Free energy of the four-level solid-on-solid model on the triangular lattice

The infinite triangular lattice has a site at each integer (x,y). Bonds join sites that differ by (1,0), (0,1) or (1,−1). Each site has a height h = 0 to 3, with steps gᵢⱼ = |hᵢ − hⱼ|, and eᵢ is 1 at either wall (h = 0 or 3) and 0 between them. The Boltzmann weight has a factor (7/8)^gᵢⱼ for each bond and (4/3)^eᵢ for each site. Z sums these weights on a box of N sites with free boundaries. Bound p = lim (ln Z)/N, which is −βf per site.

Bounds are rounded outwards (lower ones down, upper ones up). Gaps and percentages come from the printed numbers, unless stated otherwise.

Give the states 0, 1, 2, 3 independent probabilities (3/13, 7/26, 7/26, 3/13) on every site. By Gibbs–Bogoliubov, p is at least any state's entropy plus its mean log weight, here 1.3833 + 3.6302 ln(7/8) + (6/13) ln(4/3), so p ≥ 1.0313.

Order the sites by y, then x, and write the weight as a product of one factor W per site, which depends on that site and on a few earlier ones, its shield. Summing over the last site turns its W into a number R(shield), and so on backwards, so each site multiplies Z by between min R and max R. Moving a positive factor from some sites in one W to their translates in another leaves p unchanged, and can make R more even. Site 0 is the origin, and its shield is the first k of 1, 2, … = (−1,0), (1,−1), (0,−1), (2,−1), (3,−1), (−2,0), (4,−1). Shield states are listed up to reflecting the heights.

With nothing moved, only the sites that interact with site 0 matter.
W = (7/8)^(g₀₁ + g₀₂ + g₀₃) · (4/3)^e₀. The 32 sums run from R(003) = 0.8932 + 0.5862 + 0.5129 + 0.5984 ≈ 2.591 to R(111) = 0.8932 + 1 + 0.6699 + 0.5984 ≈ 3.162.
Hence, rounding outwards, 2.590 ≤ e^p ≤ 3.162, and 0.951 ≤ p ≤ 1.152.

At k = 3, move factors from 1 to 0; 2 to 0; 3 to 0; 1,3 to 0,2 and 2,3 to 0,1.
W = (7/8)^(g₀₁ + g₀₂ + g₀₃) · (4/3)^e₀ · (31/33)^(2e₀ − e₁ − e₂) · (17/18)^(e₀ − e₃) · (56/57)^(g₀₁ + g₀₂ − g₁₃ − g₂₃). The 32 sums run from R(022) = 0.693 + 0.713 + 0.815 + 0.586 = 2.807 to R(003) = 0.993 + 0.755 + 0.638 + 0.598 = 2.984.
Hence, rounding outwards, 2.807 ≤ e^p ≤ 2.985, and 1.032 ≤ p ≤ 1.094.

Next, arbitrary moved factors are optimized for each side separately, the lower one by a local search. The upper bound is then the Markov entropy decomposition, which replaces the entropy per site by that of a site given its shield. Gaps are relative to Δ = p − 1.0294, the gain over uniformly random states, which is 0.0263 at the midpoint of the best bounds.
k | shield states | p ≥ | p ≤ | gap/Δ | time
3 | 32 | 1.040 | 1.074 | 129% | 0.08 s
4 | 128 | 1.0529 | 1.0585 | 21% | 0.1 s
5 | 512 | 1.0537 | 1.0579 | 16% | 0.2 s
6 | 2,048 | 1.05528 | 1.05613 | 3.2% | 2 s
7 | 8,192 | 1.05540 | 1.05601 | 2.3% | 21 s

Adding (2,−1) at k = 4 divides the gap by 6.1, while adding (3,−1) at k = 5 removes 25% of it. The Bethe approximation, 1.0521, lies 13% of Δ below the best lower bound. At k = 5, the upper bound is 1.152 with nothing moved, 1.0967 with one-site factors, 1.0583 with pairs and 1.0579 with triples, as with all factors. Leaving one site that doesn't interact with site 0 out of the k = 5 shield raises the unrounded upper bound by these shares of Δ: (2,−1) 60%, (3,−1) 2.4%.

The local distribution that attains the k = 7 upper bound has, uncertified, ⟨gᵢⱼ⟩ = 1.095 and ⟨eᵢ⟩ = 0.486, against 1.210 and 0.462 in the product state. With the weight (4/3)^(eᵢ) changed to w^(eᵢ), w = 80/63 gives p ≤ 1.03266 and w = 7/5 gives p ≤ 1.08013. As p is convex in ln w, with slope ⟨eᵢ⟩, chords to p ≥ 1.05540 prove 0.466 ≤ ⟨eᵢ⟩ ≤ 0.507, averaged over sites.